Carrying a lower bound's operators from one geometry to the next: one N=O bond and one unpaired electron of the radical [N]=O with its N–O bond stretched to 1.65 Å

The radical NO (SMILES [N]=O), with its N–O bond stretched from 1.16 to 1.65 Å. It lies along z. We keep 5 electrons in 5 localized ROHF/cc-pVDZ orbitals of the doublet, and freeze the other 10. Filled in the mean field: 1 = σ(N–O), 2 = πy(N–O). Half filled: 3 = px(N). Empty: 4 = πy*(N–O), 5 = σ*(N–O).

Let a_p and b_p remove an up and a down electron from orbital p, and E_pq = a_p†a_q + b_p†b_q. Then H = Σ h_pq E_pq + ½ Σ (pq|rs) (E_pq E_rs − δ_qr E_ps) is defined by these rounded integrals, with h_pq = h_qp and (pq|rs) = (qp|rs) = (rs|pq). Any others are set to zero. That can drop small repulsion integrals, apart from their mean field, which we add to h. With that and the rounding, this H is only a model of the active space. Energies are in millihartree.
h11 = −2904, h22 = −2435, h33 = −2409, h44 = −2381, h55 = −2407, h15 = 30, h24 = −13
(11|11) = 671, (11|22) = 492, (11|33) = 553, (11|44) = 545, (11|55) = 607, (22|22) = 626, (22|33) = 362, (22|44) = 423, (22|55) = 578, (33|33) = 708, (33|44) = 598, (33|55) = 469, (44|44) = 628, (44|55) = 492, (55|55) = 673
(12|12) = 27, (13|13) = 31, (14|14) = 27, (15|15) = 196, (23|23) = 7, (24|24) = 125, (25|25) = 27, (34|34) = 31, (35|35) = 21, (45|45) = 23
(11|15) = 54, (11|24) = 23, (22|15) = −120, (22|24) = −128, (33|15) = 154, (33|24) = 113, (44|15) = 109, (44|24) = 92, (55|15) = −74, (55|24) = −66
(12|14) = 12, (12|25) = −14, (12|45) = 21, (13|35) = 23, (14|25) = 14, (14|45) = 18, (15|24) = 128, (23|34) = 12, (25|45) = −6

E₀ is the lowest energy of this finite-basis H for 5 electrons with total spin 1/2. ⟨H⟩ is linear in the moments γ_pq = ⟨E_pq⟩ and Γ(pq|rs) = ⟨E_pq E_rs⟩ − δ_qr γ_ps, the spin-free one- and two-electron reduced density matrices (RDMs). As H is real, we can take the state to be real, with γ_pq = γ_qp and Γ(pq|rs) = Γ(rs|pq) = Γ(qp|sr). Minimizing ⟨H⟩ over all values of the moments that meet a chosen set of necessary conditions is a semidefinite program, and gives a lower bound (the variational 2-RDM method, or bootstrap).

Our operators are the excitations E_pq, the triplet excitations M_pq = √6 b_p†a_q, the singlet pairs S_pq = b_q a_p + b_p a_q, the triplet pairs T_pq = √6 a_q a_p, the hole pairs S† and T†, and c_p = √2 a_p and c†. The square roots only clear fractions. Averaging a state over all directions of its spin leaves γ and Γ unchanged, so we always do so, for trial states too. Then γ and Γ determine the averages of our operators' products. Normal ordering gives
⟨E_pq†E_rs⟩ = δ_pr γ_qs + Γ(qp|rs)
⟨M_pq†M_rs⟩ = 3δ_pr γ_qs − Γ(qp|rs) − 2Γ(qs|rp)
⟨S_pq†S_rs⟩ = Γ(pr|qs) + Γ(ps|qr)
For holes, add 2δ_pq w_rs + 2δ_rs w_pq − δ_ps w_rq − δ_rq w_ps to each Γ(pq|rs), where w = δ − γ.

The N-representability conditions that we impose are:
- Sum rules, two for the number of electrons and one for the total spin: Σ γ_pp = 5, Σ_r Γ(pq|rr) = 4γ_pq and Σ Γ(pq|qp) = −4.
- Box bounds: 0 ≤ γ_pp ≤ 2, 0 ≤ Γ(pp|qq) ≤ 4, and any other γ is within ±1 and Γ within ±2.
- ⟨A†A⟩ ≥ 0 for each single operator A above.
- The square O†O has ⟨O†O⟩ ≥ 0 for every real combination O of the operators in a chosen basis, so that their moment matrix ⟨A†B⟩ is positive semidefinite. It has a block for each type of operator, and the constant 1 counts as type E. Complete blocks give the P (S, T), Q (S†, T†) and G (E, M) conditions.

This H is small enough to diagonalize, so we do that first. To make a trial state, we take the main kets of the exact lowest state, and optimize and round their amplitudes. This trial state, which we don't normalize, gives an upper bound. In its kets, pq creates the singlet pair a_p†b_q† + a_q†b_p†, pp creates a_p†b_p†, and a lone p creates a_p†.
ψ = 50|11 22 3⟩ + 27|11 24 3⟩ − 16|11 44 3⟩ + 15|11 34 2⟩ − 10|15 22 3⟩ − 8|15 24 3⟩ − 7|22 55 3⟩ − 5|12 35 4⟩ − 4|13 22 5⟩ + 4|15 44 3⟩ + 4|44 55 3⟩ + 3|23 55 4⟩ + 3|25 34 1⟩ + 2|13 44 5⟩
Its energy is U ≈ −8246.991, and its correlation energy, counted from its first ket, is 163. The orbitals hold 1.84, 1.53, 1.00, 0.47 and 0.16 electrons. By the gap we mean U minus the lower bound, and by a gain or loss a rise or fall of the lower bound. We also solve with complete blocks beforehand, and use that bound and E₀ to judge our progress and decide when to stop.

We start with these operators in the basis:
Complete blocks: c, c†
Block E: 1, E11, E15, E22, E24, E33, E42, E44, E51, E55
Block M: M11, M15, M22, M24, M33, M42, M44, M51, M55
Block S: S11, S15, S22, S24, S33, S44, S55
Block S†: S11†, S15†, S22†, S24†, S33†, S44†, S55†
Block T: T15, T24
Block T†: T15†, T24†
The bound is then −8301.5.

At each step we look for single operators or small groups that would rule out the current minimizer, and shortlist them, mainly by cheap estimates that use ψ. We try each candidate by solving again, and keep the one that raises the bound most per operator. Those that we show or work through are picked afterwards: the winner, and a sample that favours large gains and violations. Choices are made before rounding, and ties or very near ties are broken arbitrarily. Gains, losses and computed bounds follow from the rounded gaps, so a very small gain or loss shows as zero. Moments, matrix entries, weights and other diagnostics are each rounded from unrounded values, so they can disagree in the last digits, or show as zero when small. Numbers are computed in floating point unless they are called proved. Proved bounds are rounded outwards, and the windows between them come from the printed numbers, as do percentages. By the minimizer we mean the optimal moments, taken near their analytic centre if they aren't unique.

The dual solution is a certificate: it writes ⟨H⟩ as the bound plus nonnegative terms, such as weighted squares. A term's slack is its value in ψ, so the slacks add up to the gap and show where the bound, or ψ, falls short. In a tight certificate, an operator's square can therefore have a large weight only if the operator nearly annihilates ψ. A certificate's split into squares isn't unique, so squares that we quote in different places can come from different splits.

Step 1. The gap is 54.5. We try 22 candidates, and show 10.
Slack in each block or other part of the certificate, leaving out any that rounds to zero: single operators 3, E 15, M 29, S 3, S† 3, T† 2.
Terms with most slack, taking at most one from each block: the square of M15 − 0.21 M33 + 0.15 M11 − 0.14 M44 + … with weight 76 has 16; the square of E15 − 0.85 E22 − 0.74 E55 + 2.24 + … with weight 251 has 13.
(a) The minimizer has Γ(11|22) = 2.55 (2.86 in ψ) and Γ(14|25) = −0.28 (0.01 in ψ; coefficient 28 in ⟨H⟩, counting every term with this moment). For A = S12†, B = S25† and C = S45†,
⟨A†A⟩ = 2 − γ11 − γ22 + Γ(11|22) + Γ(12|21) = 0.13
⟨A†B⟩ = −γ15 + Γ(12|25) + Γ(15|22) = 0.42, ⟨B†B⟩ = 2 − γ22 − γ55 + Γ(22|55) + Γ(25|52) = 0.36
⟨A†C⟩ = Γ(14|25) + Γ(15|24) = −0.75, ⟨B†C⟩ = −γ24 + Γ(24|55) + Γ(25|54) = −0.11, ⟨C†C⟩ = 2 − γ44 − γ55 + Γ(44|55) + Γ(45|54) = 1.33
So O = A − 0.5B + 0.4C has ⟨O†O⟩ = −0.54, against 0.13 in ψ.
Adding S12†, S25† and S45† gains 11.4, though none of them helps alone.
(b) The minimizer has Γ(12|45) = −0.45 (−0.10 in ψ; coefficient 42 in ⟨H⟩), γ22 = 1.48, γ24 = 0.29, γ44 = 0.52, Γ(12|21) = −1.20, Γ(12|25) = 0.44, Γ(25|52) = −0.27, Γ(25|54) = 0.05 and Γ(45|54) = −0.06. For O = E12 + 0.8 E54 − 0.5 E52,
⟨O†O⟩ = [γ22 + Γ(12|21)] + 0.64[γ44 + Γ(45|54)] + 0.25[γ22 + Γ(25|52)] + 1.6Γ(12|45) − Γ(12|25) − 0.8[γ24 + Γ(25|54)] = 0.28 + 0.29 + 0.30 − 0.72 − 0.44 − 0.27 = −0.56, against 0.064 in ψ.
Adding E12, E52 and E54 gains 18.1, though none of them helps alone.
Gains from other candidates: E12 and E54 → 1.4; E13 and E53 → 1.9; E31 and E35 → 5.4; M14, M52 and M54 → 0.7; S12, S14 and S45 → 8.9; S12†, S14† and S45† → 7.8; S12† and S25† → 6.2; S12† and S45† → 6.4.
We keep E12, E52 and E54. To see why E12 and E52 go together, note that E12|15 22 3⟩ = −E52|11 22 3⟩. These kets have amplitudes −10 and 50 in ψ, so they cancel in E12 − 0.2 E52. Its square averages to 0.10 in ψ, against 0.17 for E12 alone. The new certificate has E52 in the square of E12 + 0.62 E54 − 0.4 E52, with weight 74.

In tables, O combines the new operators, and perhaps some already in the basis, so that its square has a negative average at the minimizer.

Steps 2 and 3, showing only what we keep:
step | gap | add | O | ⟨O†O⟩ | in ψ | gain
2 | 36.4 | S23, S34 | S34 + 0.4 S23 | −0.26 | 0.083 | 4.4
3 | 32.0 | E31, E35 | E35 + 0.5 E31 | −0.26 | 0.060 | 4.5

With 7 operators added, the gap is 27.50. We stop here, and accept this gap against the 21.31 that complete blocks would leave. We try removing each operator in turn, and drop 14 that add little. We keep these, with a gap of 27.75:
Block E: all but E13, E14, E21, E23, E25, E32, E33, E34, E41, E43, E45 and E53
Block M: M11, M15, M22, M24, M33, M42, M44, M51, M55
Block S: S11, S15, S22, S23, S33, S34, S44, S55
Block S†: S11†, S15†, S22†, S24†, S33†, S44†, S55†
Block T†: T15†, T24†

The sum-of-squares certificate for the conditions that we chose, rounded to rational numbers and verified in exact arithmetic, proves E₀ ≥ −8274.75. These are some of its main squares:
weight | operator | slack
283 | E15 − 0.78 E22 − 0.75 E55 + 2.16 + … | 6.5
59 | E12 + 0.74 E54 − 0.43 E52 | 2.6
39 | M15 − 0.42 M55 − 0.3 M44 + 0.26 M24 + … | 2.9
38 | S24† − 0.64 S22† + 0.46 S15† + 0.23 S44† + … | 2.4
Note that S24†|11 24 3⟩ = −S44†|11 22 3⟩ and S24†|11 34 2⟩ = 0.5 S44†|11 22 3⟩. In ψ, |11 24 3⟩, |11 34 2⟩ and |11 22 3⟩ have amplitudes 27, 15 and 50, so they cancel in S24† + 0.39 S44†. Its square averages to 0.053 in ψ, against 0.47 for S24† alone.

With the trial state, we have proved −8274.75 ≤ E₀ ≤ −8246.99, a window of 27.76, or 17% of ψ's correlation energy. Our earlier diagonalization gave E₀ ≈ −8249.35, so the lower bound is off by 25.40 and the upper by 2.36.

The next geometry: 5 electrons in 5 orbitals of the radical [N]=O with its N–O bond stretched to 2.40 Å. The orbitals are now 1 = pz(N), 2 = py(O), 3 = px(N), 4 = py(N), 5 = pz(O). We number each geometry's orbitals to match the last as well as we can, by their names, integrals and mean-field density, and carry each operator over by those numbers. H now has these integrals:
h11 = −2217, h22 = −2026, h33 = −2202, h44 = −2214, h55 = −2063, h15 = −7, h24 = −9
(11|11) = 658, (11|22) = 239, (11|33) = 615, (11|44) = 621, (11|55) = 275, (22|22) = 796, (22|33) = 212, (22|44) = 214, (22|55) = 708, (33|33) = 714, (33|44) = 648, (33|55) = 243, (44|44) = 728, (44|55) = 244, (55|55) = 777
(13|13) = 34, (14|14) = 34, (15|15) = 35, (24|24) = 2, (25|25) = 39, (34|34) = 36, (35|35) = 2, (45|45) = 2
(11|15) = 83, (11|24) = 11, (22|15) = −81, (22|24) = −25, (33|15) = 82, (33|24) = 13, (44|15) = 84, (44|24) = 15, (55|15) = −85, (55|24) = −20
(12|14) = 2, (12|25) = −6, (13|35) = 7, (14|45) = 7, (15|24) = 6, (25|45) = −2

As before, we first diagonalize H, solve with complete blocks, and make a trial state:
ψ = 20|15 24 3⟩ − 8|11 24 3⟩ + 7|14 25 3⟩ + 7|15 34 2⟩ + 6|13 24 5⟩ − 4|11 34 2⟩ + |15 22 3⟩ − |23 55 4⟩
Its energy is U ≈ −6897.845. The orbitals hold 1.10, 1.00, 1.00, 1.00 and 0.90 electrons.

With the same 40 operators, the bound is −6913.73 and the gap is 15.88. This is what removing some of them would lose, for the last H and for this one:
operator | loss before | loss now
E11 | 383 | 27.4
E15 | 451 | 174.1
M15 | 38.4 | 2.17
M24 | 8.4 | 0.61
M33 | 8.7 | 0.25
S33 | 18.3 | 2.92
S11† | 64.0 | 8.35

Step 1. The gap is 15.88. We try 22 candidates, and show 12.
Slack by part: single operators 0.3, E 6.0, M 7.7, S 0.3, S† 1.6.
(a) The minimizer has Γ(14|25) = 0.42 (0.00 in ψ; coefficient 0 in ⟨H⟩), γ22 = 1.04, γ44 = 0.98, Γ(14|41) = −0.98 and Γ(25|52) = −0.91. For O = E14 − 0.9 E52,
⟨O†O⟩ = [γ44 + Γ(14|41)] + 0.81[γ22 + Γ(25|52)] − 1.8Γ(14|25) = 0.00 + 0.11 − 0.76 = −0.65, against 0.10 in ψ.
Adding E14 gains 1.71.
(b) The minimizer has Γ(14|52) = 0.53 (0.00 in ψ; coefficient 0 in ⟨H⟩) and Γ(25|45) = 0.34 (0.00 in ψ; coefficient −4 in ⟨H⟩). For A = M21, B = M54 and C = M25,
⟨A†A⟩ = 3γ11 − 2Γ(11|22) − Γ(12|21) = 0.67
⟨A†B⟩ = −Γ(12|54) − 2Γ(14|52) = −1.58, ⟨B†B⟩ = 3γ44 − 2Γ(44|55) − Γ(45|54) = 1.07
⟨A†C⟩ = 3γ15 − Γ(12|25) − 2Γ(15|22) = −0.72, ⟨B†C⟩ = −3Γ(25|45) = −1.01, ⟨C†C⟩ = 3γ55 − 2Γ(22|55) − Γ(25|52) = 1.81
So O = A + 0.9B + 0.6C has ⟨O†O⟩ = −2.6, against 1.4 in ψ.
Adding M21, M25 and M54 gains 0.32, though none of them helps alone. The new minimizer satisfies this square mainly by moving Γ(14|52) from 0.53 to −0.01.
(c) The minimizer has γ11 = 1.07, γ15 = −0.34, γ55 = 0.91, Γ(14|45) = −0.28, Γ(25|54) = −0.03 and Γ(45|54) = 0.06. For O = E41 − 0.8 E25 + 0.4 E45,
⟨O†O⟩ = [γ11 + Γ(14|41)] + 0.64[γ55 + Γ(25|52)] + 0.16[γ55 + Γ(45|54)] − 1.6Γ(14|25) + 0.8[γ15 + Γ(14|45)] − 0.64Γ(25|54) = 0.09 + 0.00 + 0.16 − 0.67 − 0.50 + 0.02 = −0.90, against 0.023 in ψ.
Adding E25, E41 and E45 gains 5.43, and separately they gain 1.23, 0.34 and 0.31.
Gains from other candidates: E14 and E25 → 2.92; E41 → 0.34; E45 → 0.31; M14, M21 and M54 → 0.34; M21 and M54 → 0.11; S24 → 1.16; S12†, S14† and S45† → 1.44; S12† and S25† → 0.80; T12† and T45† → 0.19.
We keep E25, E41 and E45. Note that E41|11 24 3⟩ = E45|15 24 3⟩. These kets have amplitudes −8 and 20 in ψ, so they cancel in E41 + 0.4 E45. Its square averages to 0.019 in ψ, against 0.11 for E41 alone. The new certificate has E45 in the square of E41 + 0.31 E45 + 0.12 E52 + 0.09 E25 + …, with weight 23, and its cross terms with E45 supply all of the coefficient 14 of Γ(14|45) in ⟨H⟩.

With 3 operators added, the gap is 10.45. We stop here, and accept this gap against the 7.87 that complete blocks would leave. We try removing each operator in turn, and drop M24, M33, S22, S23, S34, S55, T15† and T24†, which add little. The gap is then 10.54.

The sum-of-squares certificate for the conditions that we chose, rounded to rational numbers and verified in exact arithmetic, proves E₀ ≥ −6908.39. These are some of its main squares:
weight | operator | slack
483 | E22 + 0.93 E55 − 0.26 E15 − 2.06 + … | 3.6
43 | E55 − 0.25 E15 + 0.13 E11 − 1.14 + … | 0.6
22 | E41 + 0.31 E45 + 0.05 E12 − 0.04 E25 + … | 0.2
2.2 | M11 + 0.65 M55 − 0.62 M51 − 0.45 M42 + … | 3.8
Note that E55|15 24 3⟩ = |15 24 3⟩. So this ket of ψ is annihilated by E55 − 1. Its square averages to 0.11 in ψ, against 0.90 for E55 alone.

With the trial state, we have proved −6908.39 ≤ E₀ ≤ −6897.84, a window of 10.55. Our earlier diagonalization gave E₀ ≈ −6900.21, so the lower bound is off by 8.18 and the upper by 2.37.

Here is a summary, with the gap that each H has if we give it the final basis, or complete blocks:
N–O in Å | gap at first | added | dropped | kept | gap then | with the final basis | with complete blocks
1.65 | 54.5 | 7 | 14 | 40 | 27.75 | 90.8 | 21.31
2.4 | 15.88 | 3 | 8 | 35 | 10.54 | 10.54 | 7.87